A particle in a polyiamond of 15 triangles

▲A ▼B ▲C ▼D ·· ·· ··
·· ▲E ▼F ▲G ▼H ▲I ▼J
▲K ▼L ·· ▼M ▲N ▼O ··

These equilateral triangles of side 1 are joined along their common edges. Bound the lowest eigenvalue λ₁ of the continuum −∇² with hard walls. How fast do the bounds converge?

Bounds are rounded outwards (lower ones down, upper ones up), and the tabulated levels μ are rounded down. Gaps and errors come from the printed numbers.

The area is 15√3/4, so Faber–Krahn gives λ₁ ≥ 2.797. Along the three lattice directions, chord lengths ℓ are at most (3, 3, 3) in F; (3, 3, 2) in C and G; (3, 2, 2) in H, I, M and N. Each chord costs at least π²/ℓ², |∇ψ|² is 2/3 of the three squared derivatives' sum, and no triangle, listed or not, has a smaller Σ1/ℓ² than the first, so λ₁ ≥ (2π²/3)(1/9 + 1/9 + 1/9) ≥ 2.193.

Crouzeix–Raviart functions are linear on each triangle and match only at edge midpoints. Their lowest level μ obeys μu = 16u − 4s, where s sums u over the other edges of an edge's two triangles. By Collatz–Wielandt, the largest s/u for any positive u on the 15 inner edges bounds μ from below:

edge | u | s | s/u ≤
AB | 12 | 34 | 2.834
BC | 34 | 12 + 31 + 59 = 102 | 3.000
CD | 31 | 34 + 59 = 93 | 3.000
CF | 59 | 34 + 31 + 47 + 64 = 176 | 2.984
EF | 47 | 59 + 18 + 64 = 141 | 3.000
EL | 18 | 47 + 6 = 53 | 2.945
FG | 64 | 59 + 47 + 44 + 42 = 192 | 3.000
GH | 44 | 64 + 42 + 25 = 131 | 2.978
GM | 42 | 64 + 44 + 18 = 126 | 3.000
HI | 25 | 44 + 14 + 17 = 75 | 3.000
IJ | 14 | 25 + 17 = 42 | 3.000
IO | 17 | 25 + 14 + 12 = 51 | 3.000
KL | 6 | 18 | 3.000
MN | 18 | 42 + 12 = 54 | 3.000
NO | 12 | 17 + 18 = 35 | 2.917

So μ ≥ 16 − 4×3 = 4, from BC, CD, EF, FG, GM, HI, IJ, IO, KL and MN. Liu's bound 1/λ₁ ≤ 1/μ + (0.1893h)² allows for what such functions miss on triangles of side h. With h = 1 it gives λ₁ ≥ 3.498. From above, take a continuous piecewise linear ψ with these values on the lattice with h = 1/2, where dots lie on the wall:

     ·   ·   ·   ·   ·
   ·   0   1   1   ·
 ·   ·   ·   3   ·   ·   ·   ·   ·
       ·   3   8  12  12   6   ·
     ·   1   ·  12  17  11   ·
   ·   0   ·   ·  10  10   ·
 ·   ·   ·       ·   ·   ·

With Σψ² = 1163 and Σψψ′ = 2286 over neighbouring pairs, λ₁ ≤ 32(3489 − 2286)/(3489 + 2286) ≤ 6.666. On finer meshes, the same two methods give:

h | edges | μ | lower | upper | gap/upper | time
1/2 | 75 | 5.189 | 4.958 | 6.655 | 25% | 7 ms
1/4 | 330 | 5.58309 | 5.5141 | 6.0906 | 9.5% | 10 ms
1/8 | 1380 | 5.7198 | 5.7015 | 5.9087 | 3.5% | 30 ms
1/16 | 5640 | 5.771119 | 5.76646 | 5.84541 | 1.4% | 0.2 s (also bounding λ₂ to λ₅)

Given λ₂ ≥ 8.59 from the last mesh, Lehmann–Goerisch with 1557 quartic functions narrows this to 5.80571 ≤ λ₁ ≤ 5.80624.

Against λ₁ ≈ 5.80598, halving h divides the lower bound's error by 2.91, 2.79 and 2.64 in turn, and the upper bound's by 2.98, 2.77 and 2.61. The widest corners are 300°, where ψ grows as r^(3/5), so the factor should tend to 2^(6/5) = 2.30 rather than 4.